Driven two-mode Jaynes–Cummings model: bounds on ⟨b†b⟩

A doublet (σz = ±1, σ₊ = σ₋† = |↑⟩⟨↓|) couples to untruncated oscillators a and b. In units of a's quantum,
H = a†a + 0.75b†b + 0.5σz + 0.3(abσ₊ + a†b†σ₋) + 0.5(σ₊ + σ₋).
Enclose ⟨b†b⟩ in the lowest of the states that H connects to |0,0,↓⟩ (no quanta in a, none in b).

Bounds are rounded outwards (lower ones down, upper ones up), and pivots are rounded down. Widths come from the printed numbers.

abσ₊ annihilates |0,0,↓⟩, and σ₊ and a†b†σ₋ alternately generate |0,0,↓⟩, |0,0,↑⟩, |1,1,↓⟩, |1,1,↑⟩, |2,2,↓⟩, …. In this chain d(n) = ⟨n|H|n⟩ and β(n) = ⟨n−1|H|n⟩², counting sites from 0.
|j,j,↓⟩: d(2j) = j + 0.75j − 0.5 = 1.75j − 0.5, β(2j) = 0.09j².
|j,j,↑⟩: d(2j+1) = j + 0.75j + 0.5 = 1.75j + 0.5, β(2j+1) = 0.25.
Thus d = −0.5, 0.5, 1.25, 2.25, 3, 4, 4.75, 5.75, … and β = 0, 0.25, 0.09, 0.25, 0.36, 0.25, 0.81, 0.25, ….

The lowest state is a trial state for H + εb†b, whose lowest level therefore obeys E(ε) ≤ E(0) + ε⟨b†b⟩. So E(0) is needed from above, and E(±ε) from below. The state ψ = (100, −43, 7, −1) has Σψ² = 11899 and Σdψ² = −5000 + 924.5 + 61.25 + 2.25 = −4012, and the links subtract 2(4300√0.25 + 301√0.09 + 7√0.25) ≥ 4487.6, so ⟨H⟩ ≤ (−4012 − 4487.6)/11899 ≤ −0.7143. Its own value of b†b, (49 + 1)/11899 ≈ 0.00420, is no bound.

For ε = 0.05, d(2j) = 1.8j − 0.5 and d(2j+1) = 1.8j + 0.5. For any weight q > 0, a link can lower the energy by at most qψ(n)² + (β/q)ψ(n−1)², by a completed square. So H ≥ diag R, with R(n) = d(n) − q(n) − β(n+1)/q(n+1) and q(0) = 0. The weights q(2j) = 1.6j and q(2j+1) = 2.5 give
R(2j) = 1.8j − 0.5 − 1.6j − 0.1 = 0.2j − 0.6,
R(2j+1) = 1.8j + 0.5 − 2.5 − 0.05625(j+1) = 1.74375j − 2.05625.
Beyond site 3, R(n) ≥ R(4) = −0.2 ≥ x = −0.7143, so there the pivots of H − x, eliminated inwards by p(n) = d(n) − x − β(n+1)/p(n+1), are at least q(n). From q(4) = 3.2, rounding down:
p(3): 3.0143 − 0.36/3.2 → 2.9018
p(2): 2.0143 − 0.25/2.9018 → 1.9281
p(1): 1.2143 − 0.09/1.9281 → 1.1676
p(0): 0.2143 − 0.25/1.1676 → 0.0001
All are positive, so E(0.05) ≥ −0.7143.

For ε = −0.05, d(2j) = 1.7j − 0.5 and d(2j+1) = 1.7j + 0.5. The same q gives R(2j) = 0.1j − 0.6 and R(2j+1) = 1.64375j − 2.05625. Beyond site 3, R(n) ≥ R(4) = −0.4 ≥ x = −0.7147, and from q(4) = 3.2:
p(3): 2.9147 − 0.36/3.2 → 2.8022
p(2): 1.9147 − 0.25/2.8022 → 1.8254
p(1): 1.2147 − 0.09/1.8254 → 1.1653
p(0): 0.2147 − 0.25/1.1653 → 0.0001
So E(−0.05) ≥ −0.7147.

Hence ⟨b†b⟩ ≥ (−0.7143 + 0.7143)/0.05 = 0 (which is trivial) and ⟨b†b⟩ ≤ (−0.7143 + 0.7147)/0.05 = 0.008. With more digits in the energies, and ⟨b†b⟩ ≈ 0.00408 as the scale:
last site kept | ε | lower | upper | width/⟨b†b⟩
1 | ±0.1 | −0.09 | 0.09 | 44
1 | ±0.01 | −0.86 | 0.86 | 422
1 | ±0.001 | −8.6 | 8.6 | 4216
3 | ±0.1 | 0.00372 | 0.00446 | 0.18
3 | ±0.01 | 0.0027 | 0.0055 | 0.69
3 | ±0.001 | −0.010 | 0.018 | 6.9
6 | ±0.1 | 0.00385 | 0.00433 | 0.12
6 | ±0.01 | 0.004052 | 0.004100 | 0.012
6 | ±0.001 | 0.0040731 | 0.0040782 | 0.0013

The curvature −E″(0) ≈ 0.0047 adds about 0.0047|ε| to the width at small ε, while errors in the energies are divided by |ε|. From the row with last site 6 and ε = ±0.001, 0.0040731 ≤ ⟨b†b⟩ ≤ 0.0040782.